Certifying the spin gap of a ring of 11 sites with bonds to first and second neighbours in the Hubbard model

The 11 sites have one orbital each, and the 22 bonds are 1–2–…–11, 1–3, 1–10, 1–11, 2–4, 2–11, 3–5, 4–6, 5–7, 6–8, 7–9, 8–10 and 9–11. The Hamiltonian is H = −t Σ hᵢⱼ + U Σ nᵢ↑nᵢ↓, where hᵢⱼ = Σσ (c†ᵢσ cⱼσ + h.c.) hops along a bond. Here t = 1 and U = 2, so energies are in units of t.

For 10 electrons in this finite lattice model, E(S) is the lowest energy with total spin S. Which spin lies lowest, and by how much?

Bounds are rounded outwards (lower ones down, upper ones up). Gaps and ratios come from the rounded numbers.

The one-electron levels are −4, −2.51334 (twice), 0.23648 (twice), 0.47889 (twice), 1.59435 (twice) and 2.20362 (twice), so 10 free electrons close a shell below a gap of 0.24241. The table has the first four of the six possible spins.

S | multiplets | free electrons | E(S) ≤ (Lanczos vector)
0 | 60,984 | −17.11 | −13.330
1 | 98,010 | −16.87 | −13.179
2 | 45,375 | −16.62 | −13.151
3 | 8,470 | −12.51 | −9.916

The trial states suggest Δ = E(1) − E(0) ≈ 0.151, but a positive lower bound on Δ needs a lower bound on E(1) above −13.330. We minimize ⟨H⟩ over moments for which ⟨A†B⟩ is a positive semidefinite matrix, and verify the dual solution in interval arithmetic. The sector enters as ⟨A†Z⟩ = 0 for Z = Σnᵢ − 10 and the total Sᶻ − S and S⁺, which annihilate a multiplet's top state. Moments are averaged over the 22 permutations of the sites that preserve H. Rung 0 draws A and B from 1, cᵢσ, nᵢ, nᵢ↑nᵢ↓, cᵢ↑cᵢ↓ and the spins Sᵢ, and each later rung adds a family, all together with adjoints, spin-rotated images and i ↔ j.

rung | added | moments | seconds | E(0) ≥ | E(1) ≥ | Δ ≥ | Δ ≤
0 | – | 32 and 53 | 0.08 | −17.108 | −16.866 | −3.536 | 3.929
1 | nᵢ↓cᵢ↑ on the 11 sites | 42 and 73 | 0.1 | −14.468 | −14.309 | −0.979 | 1.289
2 | Sᶻᵢcⱼ↑ + S⁻ᵢcⱼ↓ on the 22 bonds | 125 and 247 | 0.6 | −13.779 | −13.708 | −0.378 | 0.600
3 | Sᶻᵢcₖ↑ + S⁻ᵢcₖ↓ on the 22 pairs i, k two bonds apart | 273 and 575 | 2.6 | −13.629 | −13.571 | −0.241 | 0.450
4 | nᵢcⱼ↑ on the 22 bonds | 460 and 970 | 11 | −13.613 | −13.553 | −0.223 | 0.434
5 | c†ⱼ↓cᵢ↑cᵢ↓ on the 22 bonds | 708 and 1481 | 20 | −13.594 | −13.527 | −0.197 | 0.415
6 | c†c and cc on all 55 pairs (the D, Q and G conditions) | 856 and 1880 | 36 | −13.482 | −13.362 | −0.032 | 0.303

No rung proves Δ > 0: the last leaves 0.183 between the bounds on E(1), which is 1.2 times the expected gap. The differences of each rung's two lower bounds, 0.159, 0.071, 0.058, 0.060, 0.067 and 0.120 from rung 1 on, are only estimates. At rung 6, a rotation-invariant mixture with only ⟨S²⟩ ≥ 2 has 856 moments and gives E(1) ≥ −13.454, a loss of 0.092. Keeping Sᶻ = 1 but dropping the condition on S⁺ gives −13.370, a loss of 0.008.

Some uncertified moments at rung 6, beside the symmetry-averaged trial states', are:

moment | S = 0, optimum | S = 0, trial | S = 1, optimum | S = 1, trial
⟨Sᶻ₁⟩ | 0.000 | 0.000 | 0.091 | 0.091
⟨h₁₂⟩ | 0.460 | 0.359 | 0.610 | 0.618
⟨h₁₃⟩ | 1.023 | 1.136 | 0.860 | 0.863
electrons per orbital at 0.23648 | 1.574 | 1.780 | 1.274 | 1.270
electrons per orbital at 0.47889 | 0.414 | 0.197 | 0.718 | 0.718
electrons per orbital at 1.59435 | 0.035 | 0.029 | 0.037 | 0.029
electrons per orbital at 2.20362 | 0.036 | 0.045 | 0.031 | 0.028

For other values of U the first rungs give these lower bounds on Δ.

U | E(0) ≤ | E(1) ≤ | difference | rung 1 | rung 2 | rung 3 | rung 4 | rung 5 | rung 6
−8 | −46.031 | −41.363 | 4.668 | 1.724 | 1.982 | 2.251 | 2.726 | 3.383 | 3.499
−2 | −22.644 | −21.833 | 0.811 | −0.331 | −0.173 | 0.033 | 0.164 | 0.376 | 0.603
1 | −15.041 | −14.864 | 0.177 | −0.403 | −0.119 | −0.039 | −0.026 | −0.010 | 0.123
4 | −10.752 | −10.536 | 0.216 | −1.758 | −0.721 | −0.478 | −0.446 | −0.404 | −0.284
8 | −7.869 | −7.532 | 0.337 | −2.359 | −1.010 | −0.677 | −0.574 | −0.528 | −0.476
16 | −5.713 | −5.455 | 0.258 | −2.320 | −1.052 | −0.751 | −0.548 | −0.515 | −0.490